Is there a complete gap above band 1 of a hexagonal lattice with space group P3̄?

An atom in the infinite continuum has H = −∇² + V with

V = [cos(x + z) + cos(y − z) + cos(x − y − z)] + 1.5 [cos(2x − y + z) + cos(x − 2y − z) + cos(x + y − z)].

The coordinates are the phases bᵢ·r of the cell's reciprocal basis, so ∇² = ∂x² + ∂x∂y + ∂y² + 0.5∂z², with energies in units of ħ²b₁²/2m. Reciprocal vectors G = (h, j, l) have integer entries, and |G|² = h² + hj + j² + 0.5l². Bound Δ = min E₂(k) − max E₁(k), over the whole Brillouin zone of the primitive cell. Γ is the point k = 0.

Bounds are rounded outwards (lower ones down, upper ones up), and squared distances are rounded up. Percentages and bounds on Δ come from the printed numbers, unless marked “before rounding” or “by slope”.

Term by term, V ≥ v = −(1×3 + 1.5×3) = −7.5. Treated as separate oscillators (uncertified), the wells give Δ ≈ 2.1.

well at (in units of π) | per primitive cell | V | curvatures κ | quanta √(2κ) | lowest level
(0, 0, 1) | 1 | −7.50 | 3.75, 8.25, 8.25 | 2.74, 4.06, 4.06 | −2.07
(0.07, 1.33, 0.33) | 6 | −4.69 | 2.18, 5.83, 7.61 | 2.09, 3.41, 3.90 | 0.01
(2/3, 4/3, 0.77) | 2 | −3.97 | 1.98, 5.39, 5.39 | 1.99, 3.28, 3.28 | 0.31

Symmetry and time reversal leave 1/6 of the zone, a polyhedron with corners A = (0, 0, 1/2), A′ = (0, 0, −1/2), (2/3, −1/3, 1/2), (2/3, −1/3, −1/2), (1/3, 1/3, 1/2) and (1/3, 1/3, −1/2), where |k|² ≤ 11/24. Plane waves up to a cutoff give upper bounds. On the rest H(k) ≥ d(G) = (|G| − |k|max)² − 7.5. If every d exceeds −1, subtracting Σ V|G⟩⟨G|V/(d + 1) over them (Schur) gives a lower matrix, whose levels below −1 are lower bounds at every k. Where a coarse search puts the edges, the two matrices give:

G² up to | waves | least d | E₁ at H = (2/3, −1/3, 1/2) | E₂ at A
2 | 23 | (√3 − 0.677)² − 7.5 ≈ −6.4 | ≤ −0.97, no lower bound | ≤ −0.51, no lower bound
4.5 | 73 | (√5 − 0.677)² − 7.5 ≈ −5.1 | ≤ −2.04, no lower bound | ≤ −0.94, no lower bound
7.5 | 157 | (√8 − 0.677)² − 7.5 ≈ −2.9 | ≤ −2.48, no lower bound | ≤ −1.13, no lower bound
11.5 | 273 | (√12 − 0.677)² − 7.5 ≈ 0.3 | [−3.06, −2.62] | [−1.241, −1.177]
16 | 443 | (√16.5 − 0.677)² − 7.5 ≈ 4.0 | [−2.705, −2.672] | [−1.1919, −1.1839]

With 443 waves, the symmetry points and corners show that Δ ≤ −1.18 + 2.7 = 1.52:

k | levels for V = 0 | E₁ | E₂
Γ | 0, 1/2 (×2) | [−2.70, −2.67] | [−1.18, −1.16]
A | 1/8 (×2) | [−2.70, −2.67] | [−1.20, −1.18]
M = (1/2, 0, 0) | 1/4 (×2) | [−2.71, −2.67] | [−1.12, −1.10]
K = (1/3, 1/3, 0) | 1/3 (×3) | [−2.71, −2.67] | [−1.09, −1.07]
L = (1/2, 0, 1/2) | 3/8 (×4) | [−2.71, −2.67] | [−1.11, −1.09]
H = (2/3, −1/3, 1/2) | 11/24 (×6) | [−2.71, −2.67] | [−1.08, −1.06]

In between, use that H(k) − |k|² is affine in k. Cut the domain into eight cells and freeze the lowest state of each centre. Its energy is at least E₁ and convex in k, so the corners prove E₁ ≤ −2.44:

corners (worst 6 cells) | top Ritz value there
(1/3, −1/6, 0), (2/3, −1/3, 1/2), (2/3, −1/3, −1/2), (1/3, 1/3, −1/2) | −2.63, −2.44, −2.56, −2.44
A, A′, (1/3, −1/6, 0), (1/3, 1/3, −1/2) | −2.44, −2.57, −2.63, −2.44
(1/6, 1/6, 0), (2/3, −1/3, 1/2), (1/3, −1/6, 0), (1/3, 1/3, −1/2) | −2.64, −2.45, −2.64, −2.45
(1/3, −1/6, 0), A′, (2/3, −1/3, −1/2), (1/3, 1/3, −1/2) | −2.59, −2.57, −2.56, −2.52
A, (2/3, −1/3, 1/2), (1/3, 1/3, 1/2), (1/6, 1/6, 0) | −2.57, −2.52, −2.56, −2.59
(1/6, 1/6, 0), (1/2, 0, 0), (1/3, 1/3, 1/2), (1/3, 1/3, −1/2) | −2.64, −2.63, −2.53, −2.53

For E₂, cut the domain afresh, and in each cell add to the lower matrix a large multiple of the projector on the centre's lowest state. That has rank one, so the least eigenvalue μ is still at most E₂. For any point c, μ − |k − c|² is concave in k, so its least value at the corners bounds the whole cell. With rounded entries this gives E₂ ≥ −1.34:

corners (worst 6 cells) | μ there | c | squared distance to c | least difference
A, A′, (1/3, −1/6, 0), (1/6, 1/6, 0) | −1.21, −1.21, −1.15, −1.15 | (0, 0, 0) | 0.13, 0.13, 0.09, 0.09 | −1.34
(1/6, 1/6, 0), (2/3, −1/3, 1/2), (1/3, 1/3, 1/2), (1/3, 1/3, −1/2) | −1.15, −1.09, −1.08, −1.08 | (0.5, 0, 0.01) | 0.09, 0.21, 0.21, 0.22 | −1.30
(1/6, 1/6, 0), (2/3, −1/3, 1/2), (1/3, −1/6, 0), (1/3, 1/3, −1/2) | −1.15, −1.09, −1.15, −1.08 | (0.5, 0, 0.01) | 0.09, 0.21, 0.09, 0.22 | −1.30
(1/3, −1/6, 0), (2/3, −1/3, 1/2), (2/3, −1/3, −1/2), (1/3, 1/3, −1/2) | −1.15, −1.08, −1.08, −1.08 | (0.5, 0, 0) | 0.09, 0.21, 0.21, 0.21 | −1.29
(1/3, −1/6, 0), A′, (2/3, −1/3, −1/2), (1/3, 1/3, −1/2) | −1.15, −1.20, −1.08, −1.08 | (0.21, 0, −0.4) | 0.11, 0.05, 0.18, 0.18 | −1.26
(1/6, 1/6, 0), A′, (1/3, −1/6, 0), (1/3, 1/3, −1/2) | −1.15, −1.20, −1.15, −1.08 | (0.18, 0.04, −0.36) | 0.08, 0.06, 0.10, 0.17 | −1.26

Conversely, E₁ ≥ −2.698 at Γ and E₂ ≤ −1.1839 at A, so Δ ≤ 1.5141. The slack is the distance to that, as a share of its size. Now bisect the worst cell repeatedly, each half keeping its parent's bound if that is better. Here the corner values and distances aren't rounded. For comparison, the last column uses only that √(E + 7.5) has slope at most 1 in k, with at least as many cells.

cells | max E₁ ≤ | min E₂ ≥ | Δ ≥ | slack | time | Δ ≥, by slope
3 + 3 | −2.33 | −1.39 | 0.94 | 38% | 0.6 s | −4.01
8 + 8 | −2.44 | −1.33 | 1.11 | 27% | 1.8 s | −2.99
40 + 40 | −2.58 | −1.22 | 1.36 | 10% | 10 s | −1.21
200 + 40 | −2.647 | −1.211 | 1.436 | 5.2% | 18 s | −0.05
800 + 40 | −2.665 | −1.211 | 1.454 | 4.0% | 44 s | 0.58

So 1.454 ≤ Δ ≤ 1.5141, and the gap is complete. Before rounding, the cutoff's uncertainty in the two levels behind the upper bound makes up 45% of this interval. The cells that could still hold the edges are too spread out to locate them. The oscillator estimate is about 1.4 times the gap.

The same proof at other depths gives:

V scaled by | max E₁ | min E₂ | Δ
0.25 | [0.13, 0.15] | [0.00, 0.01] | [−0.15, −0.12]
0.5 | [−0.59, −0.55] | [−0.29, −0.28] | [0.26, 0.31]
0.75 | [−1.57, −1.52] | [−0.70, −0.69] | [0.82, 0.88]
1 | [−2.698, −2.665] | [−1.211, −1.1839] | [1.454, 1.5141]

The gap opens between 0.25 and 0.5 times this depth.